Is the CCSD density matrix that of any state? HBP⁻ with P–B–H at 105°, (6e, 5o)

The model geometry is linear, with these bond lengths in Å: B–P 1.68; B–H 1.21. From there the angle P–B–H is set to 105°. H is the Coulomb Hamiltonian of 6 electrons in the 5 natural orbitals of a ¹A′ CASSCF/cc-pVDZ solution, with 8 inner orbitals (7 a′, 1 a″) kept full. This finite model is defined by its integrals in double precision, and its lower bounds say nothing about the continuum.

Orbitals (Cs labels; main atomic weights):
1 (a′): on P; P 3p 45%, P 3s 41%
2 (a″): π(B–P); P 3p 65%, B 2p 34%
3 (a′): in-plane π(B–P); P 3p 46%, B 2p 36%
4 (a′): in-plane π*(B–P); P 3p 49%, B 2p 37%
5 (a″): π*(B–P); B 2p 63%, P 3p 34%

The determinant Φ with occupations |22200⟩ lies at −365.9044 hartree. E is H's lowest singlet eigenvalue, in millihartree (mEh) from there, and −E will be called the correlation energy. Which positivity conditions do the CCSD moments break, and does that take the CCSD energy below E?

Energy bounds are rounded outwards (lower ones down, upper ones up), and the Hartree–Fock, MP2, CCSD and CCSD(T) energies towards E. The bounds' gaps, and the percentages that follow, come from the printed numbers.

⟨H⟩ is linear in the one- and two-electron density matrices (the moments), so its minimum under conditions that every state obeys is a lower bound, here certified in interval arithmetic. The minimizing moments are called the optimum. With annihilators a, occupations n = a†a and their total N, ⟨B†B⟩ ≥ 0 for any linear combination B of monomials aa (D), a†a† (Q) or a†a (G). For aaa (T1) or a†aa (T2), the three-electron terms cancel in ⟨B†B + BB†⟩ ≥ 0. The moments are spin-invariant, and obey the sum rules ⟨X(N − 6)⟩ = ⟨XS_z⟩ = 0 for X = 1 or a†a.

Full CI (28 ¹A′ functions) gives a state Ψ with the leading weights |22200⟩ 0.883, |22020⟩ 0.063, |21111⟩ 0.028, |20202⟩ 0.017, |20022⟩ 0.0038, |02220⟩ 0.0016. Ψ proves E ≤ −67.709 and is numerically exact, so a lower bound's gap to that is its own slack. MP2, CCSD (iterated from the CISD amplitudes) and CCSD(T) are floating-point values for the same H, on the restricted Hartree–Fock solution that Φ relaxes to. Its HOMO–LUMO gap is 0.37 hartree. In mEh from Φ, it lies at −1.107, MP2 at −47.441, CCSD at −66.495 and CCSD(T) at −67.068.

The CCSD moments are symmetrized matrix elements between its left (Λ) and right states. They obey the sum rules and give its energy, but since the two states differ, squares need not be positive. Like the optima, they are uncertified. In this selection, n with no arrow counts both spins, and S is an orbital's spin.
rounded mean of | Ψ | CCSD | DQG+T1+T2 | DQG
n₁ | 1.993 | 1.994 | 1.993 | 1.989
n₂ | 1.929 | 1.935 | 1.925 | 1.917
n₃ | 1.836 | 1.839 | 1.835 | 1.823
n₄ | 0.166 | 0.162 | 0.167 | 0.182
n₅ | 0.077 | 0.071 | 0.080 | 0.088
a†₄↑a†₄↓a₃↓a₃↑ | −0.243 | −0.243 | −0.243 | −0.254
a†₅↑a†₅↓a₂↓a₂↑ | −0.137 | −0.132 | −0.141 | −0.150
a†₄↑a†₄↓a₁↓a₁↑ | −0.038 | −0.037 | −0.038 | −0.046
S₂·S₃ | −0.017 | −0.018 | −0.017 | −0.021
S₄·S₅ | −0.017 | −0.018 | −0.018 | −0.018

An eigenvalue is the least value of a condition's mean square over B with coefficients of norm 1. For the CCSD moments:
condition | eigenvalue | its operator B
D | −0.00062 | 0.80 a₅↓a₅↑ − 0.57 a₄↓a₄↑ − 0.12 a₃↓a₃↑ + 0.10 a₂↓a₂↑ + …
Q | −0.00073 | 0.84 a†₂↑a†₂↓ − 0.51 a†₃↑a†₃↓ − 0.11 a†₄↑a†₄↓ + 0.11 a†₁↑a†₁↓ + 0.10 a†₅↑a†₅↓ + …
G | −0.00061 | 0.86 a†₂↑a₅↓ + 0.50 a†₃↑a₄↓ + …
T1 | −0.00071 | 0.72 a₄↓a₄↑a₁↑ − 0.67 a₅↓a₅↑a₁↑ + 0.17 a₃↓a₃↑a₁↑ + …
T2 | −0.0014 | 0.47 n₄↓a₃↑ + 0.44 n₄↑a₃↑ − 0.36 a†₅↑a₄↑a₂↑ − 0.34 a†₃↓a₄↓a₄↑ − 0.24 n₃↓a₃↑ + …

CCSD violates D, for example on orbitals 2 [π(B–P)], 3 [in-plane π(B–P)], 4 [in-plane π*(B–P)] and 5 [π*(B–P)]. Take B₁ = a₃↓a₂↑, B₂ = a₃↑a₂↓ and B₃ = a₅↓a₄↑.
rounded mean of | Ψ | CCSD
B₁†B₁ = n₂↑n₃↓ | 0.89877 | 0.89996
B₂†B₂ = n₂↓n₃↑ | 0.89877 | 0.89996
B₃†B₃ = n₄↑n₅↓ | 0.01676 | 0.01317
B₁†B₂ = a†₂↑a†₃↓a₃↑a₂↓ | −0.01116 | −0.01205
B₁†B₃ = a†₂↑a†₃↓a₅↓a₄↑ | 0.05818 | 0.06044
B₂†B₃ = a†₂↓a†₃↑a₅↓a₄↑ | −0.09606 | −0.09290
For B = 2B₁ − 3B₂ − 28B₃, the last column gives ⟨B†B⟩ = 4×0.89996 + 9×0.89996 + 784×0.01317 + 12×0.01205 − 112×0.06044 − 168×0.09290 = −0.20712, against 2.30353 in Ψ.

CCSD violates Q, for example on orbitals 2 [π(B–P)], 3 [in-plane π(B–P)] and 5 [π*(B–P)]. Take B₁ = a†₅↑a†₅↓, B₂ = a†₃↑a†₃↓ and B₃ = a†₂↑a†₂↓.
rounded mean of | Ψ | CCSD
B₁†B₁ = (1−n₅↑)(1−n₅↓) = 1 − n₅↑ − n₅↓ + n₅↑n₅↓ | 0.9476 | 0.9504
B₂†B₂ = (1−n₃↑)(1−n₃↓) = 1 − n₃↑ − n₃↓ + n₃↑n₃↓ | 0.0678 | 0.0660
B₃†B₃ = (1−n₂↑)(1−n₂↓) = 1 − n₂↑ − n₂↓ + n₂↑n₂↓ | 0.0214 | 0.0183
B₁†B₂ = a₅↓a₅↑a†₃↑a†₃↓ = a†₃↑a†₃↓a₅↓a₅↑ | −0.0358 | −0.0359
B₁†B₃ = a₅↓a₅↑a†₂↑a†₂↓ = a†₂↑a†₂↓a₅↓a₅↑ | −0.1372 | −0.1318
B₂†B₃ = a₃↓a₃↑a†₂↑a†₂↓ = a†₂↑a†₂↓a₃↓a₃↑ | 0.0105 | 0.0114
For B = B₁ − B₂ + 7B₃, the last column gives ⟨B†B⟩ = 0.9504 + 0.0660 + 49×0.0183 + 2×0.0359 − 14×0.1318 − 14×0.0114 = −0.0199, against 0.0678 in Ψ.

CCSD violates G, for example on orbitals 2 [π(B–P)], 3 [in-plane π(B–P)], 4 [in-plane π*(B–P)] and 5 [π*(B–P)]. Take B₁ = a†₅↑a₂↓, B₂ = a†₃↑a₄↓ and B₃ = a†₂↑a₅↓.
rounded mean of | Ψ | CCSD
B₁†B₁ = n₂↓(1−n₅↑) = n₂↓ − n₂↓n₅↑ | 0.9504 | 0.9536
B₂†B₂ = (1−n₃↑)n₄↓ = n₄↓ − n₃↑n₄↓ | 0.0698 | 0.0685
B₃†B₃ = (1−n₂↑)n₅↓ = n₅↓ − n₂↑n₅↓ | 0.0243 | 0.0216
B₁†B₂ = a†₂↓a₅↑a†₃↑a₄↓ = −a†₂↓a†₃↑a₅↑a₄↓ | −0.0582 | −0.0604
B₁†B₃ = a†₂↓a₅↑a†₂↑a₅↓ = −a†₂↑a†₂↓a₅↓a₅↑ | 0.1372 | 0.1318
B₂†B₃ = a†₄↓a₃↑a†₂↑a₅↓ = −a†₂↑a†₄↓a₅↓a₃↑ | −0.0220 | −0.0242
For B = B₁ − 2B₂ − 8B₃, the last column gives ⟨B†B⟩ = 0.9536 + 4×0.0685 + 64×0.0216 + 4×0.0604 − 16×0.1318 − 32×0.0242 = −0.0316, against 0.1184 in Ψ.

CCSD violates T1, for example on orbitals 1 [on P], 2 [π(B–P)], 3 [in-plane π(B–P)], 4 [in-plane π*(B–P)] and 5 [π*(B–P)]. Take B₁ = a₃↓a₂↑a₁↑, B₂ = a₃↑a₂↓a₁↑ and B₃ = a₅↑a₄↓a₁↑ (braces are anticommutators).
rounded mean of | Ψ | CCSD
{B₁†, B₁} = n₁↑n₂↑n₃↓ + (1−n₁↑)(1−n₂↑)(1−n₃↓) = 1 − n₁↑ − n₂↑ − n₃↓ + n₁↑n₂↑ + n₁↑n₃↓ + n₂↑n₃↓ | 0.89582 | 0.89711
{B₂†, B₂} = n₁↑n₂↓n₃↑ + (1−n₁↑)(1−n₂↓)(1−n₃↑) | 0.89552 | 0.89684
{B₃†, B₃} = n₁↑n₄↓n₅↑ + (1−n₁↑)(1−n₄↓)(1−n₅↑) | 0.01655 | 0.01316
{B₁†, B₂} = [n₁↑ + (1−n₁↑)]a†₂↑a†₃↓a₃↑a₂↓ = a†₂↑a†₃↓a₃↑a₂↓ | −0.01116 | −0.01205
{B₁†, B₃} = [n₁↑ + (1−n₁↑)]a†₂↑a†₃↓a₅↑a₄↓ = a†₂↑a†₃↓a₅↑a₄↓ | −0.09606 | −0.09290
{B₂†, B₃} = [n₁↑ + (1−n₁↑)]a†₂↓a†₃↑a₅↑a₄↓ = a†₂↓a†₃↑a₅↑a₄↓ | 0.05818 | 0.06044
For B = 3B₁ − 2B₂ + 27B₃, the last column gives ⟨B†B + BB†⟩ = 9×0.89711 + 4×0.89684 + 729×0.01316 + 12×0.01205 − 162×0.09290 − 108×0.06044 = −0.17773, against 1.99817 in Ψ.

CCSD violates T2, for example on orbitals 1 [on P], 2 [π(B–P)], 3 [in-plane π(B–P)], 4 [in-plane π*(B–P)] and 5 [π*(B–P)]. Take B₁ = a†₅↓a₂↑a₁↑, B₂ = a†₃↓a₄↑a₁↑, B₃ = a†₂↓a₅↑a₁↑ and B₄ = a†₁↓a₄↑a₃↑, with {B₁†, B₄} = {B₃†, B₄} = 0.
rounded mean of | Ψ | CCSD
{B₁†, B₁} = n₁↑n₂↑(1−n₅↓) + (1−n₁↑)(1−n₂↑)n₅↓ = n₅↓ + n₁↑n₂↑ − n₁↑n₅↓ − n₂↑n₅↓ | 0.94884 | 0.95208
{B₂†, B₂} = n₁↑(1−n₃↓)n₄↑ + (1−n₁↑)n₃↓(1−n₄↑) | 0.07103 | 0.06979
{B₃†, B₃} = n₁↑(1−n₂↓)n₅↑ + (1−n₁↑)n₂↓(1−n₅↑) | 0.02579 | 0.02311
{B₄†, B₄} = (1−n₁↓)n₃↑n₄↑ + n₁↓(1−n₃↑)(1−n₄↑) | 0.00636 | 0.00681
{B₁†, B₂} = −[n₁↑ + (1−n₁↑)]a†₂↑a†₃↓a₅↓a₄↑ = −a†₂↑a†₃↓a₅↓a₄↑ | −0.05818 | −0.06044
{B₁†, B₃} = −[n₁↑ + (1−n₁↑)]a†₂↑a†₂↓a₅↓a₅↑ = −a†₂↑a†₂↓a₅↓a₅↑ | 0.13716 | 0.13183
{B₂†, B₃} = −[n₁↑ + (1−n₁↑)]a†₂↓a†₄↑a₅↑a₃↓ = −a†₂↓a†₄↑a₅↑a₃↓ | −0.02205 | −0.02416
{B₂†, B₄} = −[n₄↑ + (1−n₄↑)]a†₁↑a†₁↓a₃↓a₃↑ = −a†₁↑a†₁↓a₃↓a₃↑ | −0.01143 | −0.01127
For B = B₁ − 3B₂ − 9B₃ − 5B₄, the last column gives ⟨B†B + BB†⟩ = 0.95208 + 9×0.06979 + 81×0.02311 + 25×0.00681 + 6×0.06044 − 18×0.13183 − 54×0.02416 − 30×0.01127 = −0.03069, against 0.18270 in Ψ.

The lower bounds L are:
conditions | L | gap over −E | seconds
DQ | −215.021 | 218% | 0.06
DQG | −71.910 | 6.2% | 0.1
DQG+T1 | −69.659 | 2.9% | 0.2
DQG+T1+T2 | −68.191 | 0.71% | 0.5
Each comes with an identity ⟨H⟩ − L = a sum of squares, which holds for any moments that obey the sum rules. Split by condition, the certificates found give, in mEh:
certificate | moments | D | Q | G | T1 | T2 | rounding | ⟨H⟩ − L
DQ | Ψ | 8.680 | 138.632 | – | – | – | 0.000 | 147.312
DQ | CCSD | 8.667 | 139.859 | – | – | – | 0.000 | 148.526
DQG | Ψ | 0.136 | 0.520 | 3.545 | – | – | 0.000 | 4.201
DQG | CCSD | 0.111 | 0.628 | 4.675 | – | – | 0.001 | 5.415
DQG+T1 | Ψ | 0.105 | 0.204 | 1.050 | 0.591 | – | 0.000 | 1.950
DQG+T1 | CCSD | 0.068 | 0.155 | 2.630 | 0.310 | – | 0.001 | 3.164
DQG+T1+T2 | Ψ | 0.000 | 0.011 | 0.070 | 0.002 | 0.399 | 0.000 | 0.482
DQG+T1+T2 | CCSD | 0.000 | 0.025 | 0.220 | 0.000 | 1.451 | 0.000 | 1.696

CCSD is at least 1.214 mEh above E (about 1.8% of −E), although no state has its moments. CCSD(T) is at least 0.641 mEh above E (about 0.95% of −E). MP2 is at least 20.268 mEh above E (about 30% of −E).